The monomer–dimer gas on a two-dimensional net with coordination 5 and 6

The infinite net has sites A, B, C and D in each cell (r₁,r₂). The bonds are A–B, A–C, A–C(0,−1), A–D, A–D(0,−1), B–B(0,1), B–C(−1,0), B–D, B–D(0,−1), C–C(0,1), C–D and their translates, where a bare letter means cell 0. Dimers cover bonds, no two sharing a site, with activity z = 1/2. Bound the pressure p = lim (ln Z)/N per site.

Bounds are rounded outwards (lower ones down, upper ones up). Gaps and percentages come from the printed numbers.

By Heilmann–Lieb the matching polynomial's roots are real, with squares x ≤ 4(6 − 1) = 20. So p is the mean of g(x) = ½ ln(1 + (1/2)x), whose derivatives alternate in sign. By Godsil, ⟨xᵏ⟩ counts closed walks of length 2k on the tree of self-avoiding paths.

From A or D, the paths of 1, 2, … steps number 5, 23, 97, 400, 1610, and the closed walks of 2, 4, … steps 5, 5² + 3×5 + 2×4 = 48, 5³ + 2×5×23 + 3×5² + 2×4² + 97 = 559, then 7145 and 96466.
From B or C, the paths of 1, 2, … steps number 6, 27, 112, 450, 1786, and the closed walks of 2, 4, … steps 6, 6² + 3×4 + 3×5 = 63, 6³ + 2×6×27 + 3×4² + 3×5² + 112 = 775, then 10282 and 142605.
With six rings of 3 bonds per cell, the mean first departs from that on the tree of all non-reversing paths at k = 3: 676 − 6×6/4 = 667.

For k = 0, 1, …, the moments mₖ = ⟨xᵏ⟩ begin 1, 11/2, 111/2, 667, 17427/2, 239071/2, 1693353, 49076759/2. The means of (20 − x)xᵏ begin 29/2, 109/2, 443, 9253/2, 109469/2, 697357.

A Gauss, Radau or Lobatto rule replaces the spectrum by a few weighted nodes with the same moments up to order K, fixing none, one or both ends of x's range as nodes. The others are the roots of a polynomial that is orthogonal under the weight which vanishes at those ends. The rule integrates a Hermite interpolant of g, whose remainder has one sign, so rules with a node at 0 give lower bounds and the others upper bounds.
K = 1: Lobatto gives (29/40) g(0) + (11/40) g(20), so p ≥ 0.329.
   Gauss gives g(11/2), so p ≤ 0.661.
K = 2: Radau gives (101/222) g(0) + (121/222) g(111/11), so p ≥ 0.490.
   Radau gives (841/942) g(109/29) + (101/942) g(20) ≈ 0.472 + 0.129, so p ≤ 0.601.
K = 3: Lobatto gives 0.38976 g(0) + 0.56478 g(886/109) + 0.045460 g(20) ≈ 0 + 0.4581 + 0.0545, so p ≥ 0.512.
   Gauss, from the roots of 101x² − 1447x + 2353, gives 0.65713 g(1.8703) + 0.342874 g(12.4565) ≈ 0.21691 + 0.33910, so p ≤ 0.557.
K = 4: Radau, from the roots of 2353x² − 43623x + 154841, gives 0.2939 g(0) + 0.4696 g(4.784) + 0.2365 g(13.76) ≈ 0 + 0.2868 + 0.2441, so p ≥ 0.530.
   Radau, from the roots of 13813x² − 171763x + 223581, gives 0.5944 g(1.477) + 0.3859 g(10.96) + 0.01967 g(20) ≈ 0.164 + 0.361 + 0.024, so p ≤ 0.549.
K = 5: Lobatto, from the roots of 223581x² − 3733963x + 11371525, gives 0.2657 g(0) + 0.446975 g(4.00667) + 0.278814 g(12.6940) + 0.008492 g(20) ≈ 0 + 0.24577 + 0.27802 + 0.01018, so p ≥ 0.5339.
   Gauss, from the roots of 22753x³ − 517051x² + 2861557x − 2218484, gives 0.4774 g(0.9229) + 0.3491 g(7.270) + 0.17353 g(14.532) ≈ 0.0906 + 0.2677 + 0.1833, so p ≤ 0.5416.

Gaps are relative to the last row's midpoint, p ≈ 0.538, and K = 9 is skipped.
K | p ≥ | p ≤ | gap/p
6 | 0.5369 | 0.5403 | 0.63%
7 | 0.5375 | 0.5390 | 0.28%
8 | 0.53810 | 0.53876 | 0.12%
10 | 0.53832 | 0.53846 | 0.026%
11 | 0.538341 | 0.538406 | 0.012%
These rules and 11 exact moments took 0.9 s. The Mayer series begins 11/8 − 111/32 + 667/48 − 17427/256 ≈ −56.27, with growing terms. At K = 8, knowing only x ≤ 40 gives p ≤ 0.53888, and having no ceiling p ≤ 0.53899, which multiply the gap by 1.2 and 1.3.

The covered share of the sites is ρ = ⟨zx/(1 + zx)⟩. Its derivatives in x alternate too, and the rules without the top node are Padé approximants. These are the first few.
ρ ≤ 11z/(2 + 11z) ≤ 0.7334
ρ ≥ 121z/(22 + 222z) ≥ 0.4548
ρ ≤ (1111z + 4706z²)/(202 + 2894z + 4706z²) ≤ 0.6130
ρ ≥ (25883z + 218670z²)/(4706 + 87246z + 309682z²) ≥ 0.5376
ρ ≤ (250283z + 3161978z² + 4436968z³)/(45506 + 1034102z + 5723114z² + 4436968z³) ≤ 0.5771
K = 11 gives 0.56385 ≤ ρ ≤ 0.56436. The Bethe approximation, which ignores rings, gives p ≈ 0.5404, and that lies 0.37% of p above the upper bound.